A particle in a polyiamond of 19 triangles

·· ·· ·· ·· ·· ▲A ·· ▲B ▼C
·· ▼D ▲E ▼F ▲G ▼H ▲I ▼J ▲K
▼L ▲M ▼N ▲O ▼P ·· ▼Q ·· ··
▲R ▼S ·· ·· ·· ·· ·· ·· ··

These equilateral triangles of side 1 are joined along their common edges. Bound the lowest eigenvalue λ₁ of the continuum −∇² with hard walls. Is the uncorrected Crouzeix–Raviart level a lower bound?

Bounds are rounded outwards (lower ones down, upper ones up), and the tabulated levels μ are rounded down. Gaps and percentages come from the printed numbers.

The area is 19√3/4, so Faber–Krahn gives λ₁ ≥ 2.208. Along the three lattice directions, chord lengths ℓ are at most (4, 3, 2) in E, F, G, H, I and J; (3, 3, 2) in M, N, O and P; (4, 2, 1) in D and K. Each chord costs at least π²/ℓ², |∇ψ|² is 2/3 of the three squared derivatives' sum, and no triangle, listed or not, has a smaller Σ1/ℓ² than the first, so λ₁ ≥ (2π²/3)(1/16 + 1/9 + 1/4) ≥ 2.787.

Crouzeix–Raviart functions are linear on each triangle and match only at edge midpoints. Their lowest level μ obeys μu = 16u − 4s, where s sums u over the other edges of an edge's two triangles. By Collatz–Wielandt, the largest s/u for any positive u on the 19 inner edges bounds μ from below:

edge | u | s | s/u ≤
AH | 58 | 92 + 87 = 179 | 3.087
BC | 12 | 37 | 3.084
BJ | 37 | 12 + 68 + 34 = 114 | 3.082
DE | 45 | 63 + 76 = 139 | 3.089
EF | 63 | 45 + 76 + 72 = 193 | 3.064
EN | 76 | 45 + 63 + 67 + 60 = 235 | 3.093
FG | 72 | 63 + 92 + 67 = 222 | 3.084
GH | 92 | 58 + 72 + 67 + 87 = 284 | 3.087
GP | 67 | 72 + 92 + 42 = 206 | 3.075
HI | 87 | 58 + 92 + 68 + 51 = 269 | 3.092
IJ | 68 | 37 + 87 + 51 + 34 = 209 | 3.074
IQ | 51 | 87 + 68 = 155 | 3.040
JK | 34 | 37 + 68 = 105 | 3.089
LM | 34 | 67 + 37 = 104 | 3.059
MN | 67 | 76 + 34 + 37 + 60 = 207 | 3.090
MS | 37 | 34 + 67 + 12 = 113 | 3.055
NO | 60 | 76 + 67 + 42 = 185 | 3.084
OP | 42 | 67 + 60 = 127 | 3.024
RS | 12 | 37 | 3.084

So μ ≥ 16 − 4×235/76 = 69/19, from EN. Liu's bound 1/λ₁ ≤ 1/μ + (0.1893h)² allows for what such functions miss on triangles of side h. With h = 1 it gives λ₁ ≥ 3.213. From above, take a continuous piecewise linear ψ with these values on the lattice with h = 1/2, where dots lie on the wall:

                         ·       ·   ·   ·
                       ·   ·   ·   0   ·
     ·   ·   ·   ·   ·   3   ·   0   ·
       ·   7  14  14   8   3   1   0   ·
 ·   ·   ·  16  20  13   ·   1   ·   ·   ·
   ·   3   9  14  12   ·   ·   ·
     ·   3   ·   ·   ·       ·
   ·   1   ·
 ·   ·   ·

With Σψ² = 1790 and Σψψ′ = 3636 over neighbouring pairs, λ₁ ≤ 32(5370 − 3636)/(5370 + 3636) ≤ 6.162. On finer meshes, the same two methods give:

h | edges | μ | lower | upper | gap/upper | time
1/2 | 95 | 4.71185 | 4.521 | 6.152 | 27% | 6 ms
1/4 | 418 | 5.063 | 5.006 | 5.553 | 9.9% | 10 ms
1/8 | 1748 | 5.1908 | 5.175 | 5.370 | 3.6% | 30 ms
1/16 | 7144 | 5.23918 | 5.2353 | 5.3077 | 1.4% | 0.2 s (also bounding λ₂ to λ₅)

Given λ₂ ≥ 7.84 from the last mesh, Lehmann–Goerisch with 2813 quartic functions narrows this to 5.27089 ≤ λ₁ ≤ 5.27135.

At h = 1, μ ≈ 3.682. With λ₁ ≈ 5.2711, and from h = 1 to 1/16, μ/λ₁ − 1 is −30%, −11%, −3.9%, −1.5% and −0.61%. So μ isn't seen to exceed λ₁ on these meshes, though only Liu's term guarantees a bound. That term accounts for 25% of the slack at h = 1/2 and 11% at 1/16.